Exactly solvable pieces for the SU(4) Heisenberg model on the star lattice with centred dodecagons, J = (1/3, 1/2, 1)

SU(4) spins, each with four colours, sit on the infinite star lattice with centred dodecagons. Its 2D cell has seven sites (A, B1 to B6), and B5(1,−1) is B5 shifted by (1,−1) cells. Each cell's 21 bonds form three symmetry classes:
class 1, J₁ = 1/3: B1–B2, B1–B3, B2–B3, B4–B5, B4–B6, B5–B6 (making triangles)
class 2, J₂ = 1/2: B1–B5(1,−1), B2–B4, B3–B6(1,0) (making dimers)
class 3, J₃ = 1: A–B1(0,1), A–B1(−1,1), A–B2, A–B2(0,1), A–B3, A–B3(−1,1), A–B4, A–B4(0,1), A–B5, A–B5(1,0), A–B6(1,0), A–B6(0,1) (spokes, making a connected net)
H = Σ J Pᵢⱼ counts each bond once, and Pᵢⱼ swaps two sites' colours. Bound the ground-state energy per site, e.

Decimal bounds are rounded outwards (lower ones down, upper ones up). Gaps and percentages come from the printed numbers.

Let pₖ be the mean of ⟨P⟩ over class k. The classes have 6/7, 3/7 and 12/7 bonds per site, so e = (2/7)p₁ + (3/14)p₂ + (12/7)p₃. An operator inequality on a small piece, averaged over its symmetry copies, constrains p₁, p₂ and p₃ in any state. Minimizing e under such constraints gives a lower bound. A piece's sites are numbered as listed. The sum C of all swaps within a set equals Σ (column − row) over the boxes of its Young diagram, which has at most four rows, and subsets' diagrams combine by the Littlewood–Richardson rule. Diagrams are given by row lengths, in the order of the C terms.

Single bonds allow −1 ≤ p₁, p₂, p₃ ≤ 1, so e ≥ −31/14, with the optimum p = (−1, −1, −1).

Stars.
(a) On the five-arm star {B1, B2, B3, A(0,−1), A(1,−1), B5(1,−1)}, P₁₂+P₁₃+P₁₄+P₁₅+P₁₆ = C(1…6) − C(2…6) has minimum −3, at [2,2,1,1] [2,2,1] (C = −5, −2) and [3,1³] [3,1,1] (C = −3, 0), and next −2, for example at [3,2,1] [3,2] (C = 0, 2). Its bonds 1–2, 1–3 (class 1), 1–6 (class 2) and 1–4, 1–5 (class 3) give 2p₁ + p₂ + 2p₃ ≥ −3, which the last optimum's −5 violates.
(b) On the twelve-arm star {A, B2, B3, B4, B5, B1(0,1), B2(0,1), B4(0,1), B5(1,0), B6(1,0), B6(0,1), B1(−1,1), B3(−1,1)}, P₁₂+P₁₃+P₁₄+P₁₅+P₁₆+P₁₇+P₁₈+P₁₉+P₁,₁₀+P₁,₁₁+P₁,₁₂+P₁,₁₃ = C(1…13) − C(2…13) has minimum −3, at [4³,1] [4³] (C = 3, 6), [5,4,3,1] [5,4,3] (C = 6, 9), [5,5,2,1] [5,5,2] (C = 9, 12) and others, and next −2. Its twelve bonds of class 3 give 12p₃ ≥ −3, which the last optimum's −12 violates.
By p₂ ≥ −1, (a) and (b), e = (1/14)p₂ + (1/7)(2p₁ + p₂ + 2p₃) + (5/42)(12p₃) ≥ −1/14 − 3/7 − 5/14 = −6/7, now at p = (−3/4, −1, −1/4).

Simplices gain nothing, as p = (−3/4, −1, −1/4) still satisfies all 3 inequalities kept for these pieces, which aren't listed here.

Complete multipartite pieces gain nothing, as p = (−3/4, −1, −1/4) still satisfies all 3 inequalities kept for these pieces, which aren't listed here.

Pieces with weighted inner bonds gain nothing, as p = (−3/4, −1, −1/4) still satisfies all 59 inequalities kept for these pieces, which aren't listed here.

Trial states give upper bounds.
A group of n sites, antisymmetrized in n colours, has P = −1 inside. Between groups of n and m sites with s colours in common, ⟨P⟩ = s/(nm).
Colour {A, B1(0,1), B5(1,0)} with 1,2,3, {B2, B4} with 2,4 and {B3, B6(1,0)} with 1,4, and repeat in every cell. Then p₁ = (4 × 1/6 + 2 × 1/4)/6 = 7/36, p₂ = −1 and p₃ = (2 × (−1) + 8 × 1/6 + 2 × 1/3)/12 = 0, so e ≤ −10/63 < −0.1587.
Colour {A, B3, B5(1,0), B6(1,0)} with 1,2,3,4 and {B1, B2, B4} with 1,2,3, and repeat in every cell. Then p₁ = (2 × (−1) + 4 × 1/4)/6 = −1/6, p₂ = (2 × (−1) + 1/4)/3 = −7/12 and p₃ = (3 × (−1) + 9 × 1/4)/12 = −1/16, so e ≤ −47/168 < −0.2797.
Random colours have e = 31/56, and the second state gains 5/6 on that.

Each row keeps the pieces above it, except in the last column. Gaps run from the exact fractions above to the −47/168 of the second state, relative to that gain.
pieces added | inequalities kept for these pieces (the strongest for each left side) | e ≥ | gap | e ≥ from these and single bonds
single bonds | 6 | −2.2143 | 232% | −2.2143
stars | 13 | −0.8572 | 69% | −0.8572
simplices | 3 | −0.8572 | 69% | −2.2143
complete multipartite pieces | 3 | −0.8572 | 69% | −2.2143
pieces with weighted inner bonds | 59 | −0.8572 | 69% | −2.2143
Of the inequalities kept in all rows together, 76 aren't printed above, as no bound in the table needs them.

So −0.8572 ≤ e ≤ −0.2797. The second state leaves slack 5/12 in p₂ ≥ −1, 47/24 in (a) and 9/4 in (b). Multiplied by 1/14, 1/7 and 5/42, that is 5%, 48% and 46% of the gap of 97/168 (99% in all, owing to rounding). With e ≤ −47/168, the inequalities above force −0.250 ≤ p₃ ≤ 0.129.

Varying J₂ alone needs no new inequality. The bound is then a broken line:
J₂ | optimal p | e ≥
0 to 1/3 | (−1, −1/2, −1/4) | −5/7 − (3/14)J₂
1/3 to 2 | (−3/4, −1, −1/4) | −9/14 − (3/7)J₂